A rank-one comparison for the transverse-field Ising model on a graph of six sites and seven bonds

Each site has a spin ½ with Pauli matrices X, Y, Z, and a string is a product of these. Enclose the lowest eigenvalue E₀ of
  (a) H = 2Z₁Z₂ + Z₁Z₃ + Z₂Z₃ + 2Z₃Z₄ + Z₃Z₅ + Z₃Z₆ + 2Z₅Z₆ − 3X₁ − 3X₂ − 4X₃ − 4X₄ − 3X₅ − 3X₆
  (b) H = −2Z₁Z₂ − 2Z₁Z₃ − 2Z₂Z₃ − Z₃Z₄ − 2Z₃Z₅ − 2Z₃Z₆ − 2Z₅Z₆ − 2X₁ − 2X₂ − 2X₃ − 2X₄ − 2X₅ − 2X₆
  (c) H = 2Z₁Z₂ + 2Z₁Z₃ + 2Z₂Z₃ + 2Z₃Z₄ + 2Z₃Z₅ + 2Z₃Z₆ + 2Z₅Z₆ − 3X₁ − 3X₂ − 3X₃ − 4X₄ − 3X₅ − 3X₆

Bounds, including intermediate ones, are rounded outwards (lower ones down, upper ones up). Percentages come from the rounded numbers as printed.

(a) Write H = T + V, with T the field. Flipping all spins changes neither. In the Z basis and in binary order from all up, with the first spin kept up, V = 10, 4, 4, 6, 6, 0, 0, 2, −2, −4, −4, 2, 2, 0, 0, 6, 4, −2, −2, 0, 0, −6, −6, −4, −4, −6, −6, 0, 0, −2, −2, 4. Adding the two minima gives E₀ ≥ −20 − 6 = −26.

By Perron–Frobenius the ground state is even under that flip, and an even excitation of T's ground state φ reverses at least two X's. In the even sector, T's lowest level is −20 and its next is Δ = 2(3 + 3) = 12 higher, so there T ≥ −8 − 12|φ⟩⟨φ|. With D = V + 13.23, this gives H + 21.23 ≥ D − Δ|φ⟩⟨φ|. As D is positive, the right side is nonnegative just when ⟨φ|D⁻¹|φ⟩ ≤ 1/Δ, and φ weights all configurations equally. Counting equal values of V together, 32⟨φ|D⁻¹|φ⟩ is
  4/7.23 + 4/9.23 + 5/11.23 + 8/13.23 + 3/15.23 + 4/17.23 + 3/19.23 + 1/23.23 ≤ 2.6648 ≤ 32/12,
which proves E₀ ≥ −21.23.

For an upper bound, take these blocks side by side (unnormalized, with Z = 1 on ↑):
  3|↑↑⟩ + 4|↑↓⟩ + 4|↓↑⟩ + 3|↓↓⟩ on sites 1 and 2, with ⟨X₁⟩ = ⟨X₂⟩ = 24/25, ⟨Z₁⟩ = ⟨Z₂⟩ = 0, ⟨Z₁Z₂⟩ = −7/25
  3|↑↑⟩ + 4|↑↓⟩ + 4|↓↑⟩ + 3|↓↓⟩ on sites 3 and 4, with ⟨X₃⟩ = ⟨X₄⟩ = 24/25, ⟨Z₃⟩ = 0, ⟨Z₃Z₄⟩ = −7/25
  3|↑↑⟩ + 4|↑↓⟩ + 4|↓↑⟩ + 3|↓↓⟩ on sites 5 and 6, with ⟨X₅⟩ = ⟨X₆⟩ = 24/25, ⟨Z₅⟩ = ⟨Z₆⟩ = 0, ⟨Z₅Z₆⟩ = −7/25
A term's mean is the product of its parts' means in the blocks. This gives ⟨H⟩ = 2·(−7/25) + 2·(−7/25) + 2·(−7/25) − 3·(24/25) − 3·(24/25) − 4·(24/25) − 4·(24/25) − 3·(24/25) − 3·(24/25) = −20.88.

Hence −21.23 ≤ E₀ ≤ −20.88, a gap of 40% of the trial energy's depth below the lowest level of the field alone (at −20). Numerically (uncertified) E₀ ≈ −21.0699, so the upper bound has 54% of the slack.

(b) Now V = −13, −5, −5, −5, −11, −3, −3, −3, 5, 5, 5, −3, 3, 3, 3, −5, −5, 3, 3, 3, −3, 5, 5, 5, 5, 5, 5, −3, 3, 3, 3, −5. Adding the two minima gives E₀ ≥ −12 − 13 = −25.

In the even sector, T's lowest level is −12 and its next is Δ = 2(2 + 2) = 8 higher, so there T ≥ −4 − 8|φ⟩⟨φ|. With D = V + 13.74, this gives H + 17.74 ≥ D − Δ|φ⟩⟨φ|. Then 32⟨φ|D⁻¹|φ⟩ is
  1/0.74 + 1/2.74 + 6/8.74 + 6/10.74 + 9/16.74 + 9/18.74 ≤ 3.9794 ≤ 32/8,
which proves E₀ ≥ −17.74.

For an upper bound, take these blocks side by side:
  |↑⟩ + 4|↓⟩ on site 1, with ⟨X₁⟩ = 8/17, ⟨Z₁⟩ = −15/17
  |↑⟩ + 4|↓⟩ on site 2, with ⟨X₂⟩ = 8/17, ⟨Z₂⟩ = −15/17
  |↑⟩ + 7|↓⟩ on site 3, with ⟨X₃⟩ = 7/25, ⟨Z₃⟩ = −24/25
  2|↑⟩ + 3|↓⟩ on site 4, with ⟨X₄⟩ = 12/13, ⟨Z₄⟩ = −5/13
  |↑⟩ + 4|↓⟩ on site 5, with ⟨X₅⟩ = 8/17, ⟨Z₅⟩ = −15/17
  |↑⟩ + 4|↓⟩ on site 6, with ⟨X₆⟩ = 8/17, ⟨Z₆⟩ = −15/17
This gives ⟨H⟩ = −2·(−15/17)·(−15/17) − 2·(−15/17)·(−24/25) − 2·(−15/17)·(−24/25) − (−24/25)·(−5/13) − 2·(−24/25)·(−15/17) − 2·(−24/25)·(−15/17) − 2·(−15/17)·(−15/17) − 2·(8/17) − 2·(8/17) − 2·(7/25) − 2·(12/13) − 2·(8/17) − 2·(8/17) ≤ −16.4307.

Hence −17.74 ≤ E₀ ≤ −16.4307, a gap of 30% of the trial energy's depth below the lowest level of the field alone (at −12). Numerically E₀ ≈ −16.6639, so the lower bound has 82% of the slack.

(c) Now V = 14, 6, 6, 6, 10, 2, 2, 2, −6, −6, −6, 2, −2, −2, −2, 6, 6, −2, −2, −2, 2, −6, −6, −6, −6, −6, −6, 2, −2, −2, −2, 6. Adding the two minima gives E₀ ≥ −19 − 6 = −25.

In the even sector, T's lowest level is −19 and its next is Δ = 2(3 + 3) = 12 higher, so there T ≥ −7 − 12|φ⟩⟨φ|. With D = V + 13.85, this gives H + 20.85 ≥ D − Δ|φ⟩⟨φ|. Then 32⟨φ|D⁻¹|φ⟩ is
  9/7.85 + 9/11.85 + 6/15.85 + 6/19.85 + 1/23.85 + 1/27.85 ≤ 2.6647 ≤ 32/12,
which proves E₀ ≥ −20.85.

For an upper bound, start from the state with X₁ = X₂ = X₃ = X₄ = X₅ = X₆ = 1. With c = cos θ and s = sin θ, U = exp(iθG/2) has U†PU = cP + i·sPG if P anticommutes with G. Apply U in turn for
  G = Z₃Y₆, c₁ = 24/25, s₁ = −7/25
  G = Y₁Z₃, c₂ = 24/25, s₂ = −7/25
  G = Z₃Y₄, c₃ = 24/25, s₃ = −7/25
  G = Z₅Y₆, c₄ = 24/25, s₄ = −7/25
Only products of the fixed strings have nonzero means in the starting state, so ⟨Z₁Z₂⟩ = ⟨Z₂Z₃⟩ = ⟨Z₃Z₅⟩ = 0, ⟨Z₁Z₃⟩ = s₂ = −7/25, ⟨Z₃Z₄⟩ = s₃ = −7/25, ⟨Z₃Z₆⟩ = s₁c₄ = −168/625, ⟨Z₅Z₆⟩ = c₁s₄ = −168/625, ⟨X₁⟩ = c₂ = 24/25, ⟨X₂⟩ = 1, ⟨X₃⟩ = c₁c₂c₃ = 13824/15625, ⟨X₄⟩ = c₃ = 24/25, ⟨X₅⟩ = c₄ = 24/25, ⟨X₆⟩ = c₁c₄ = 576/625. This gives ⟨H⟩ = 2·(−7/25) + 2·(−7/25) + 2·(−168/625) + 2·(−168/625) − 3·(24/25) − 3 − 3·(13824/15625) − 4·(24/25) − 3·(24/25) − 3·(576/625) ≤ −20.2142.

Hence −20.85 ≤ E₀ ≤ −20.2142, a gap of 52% of the trial energy's depth below the lowest level of the field alone (at −19). Numerically E₀ ≈ −20.7540, so the upper bound has 85% of the slack.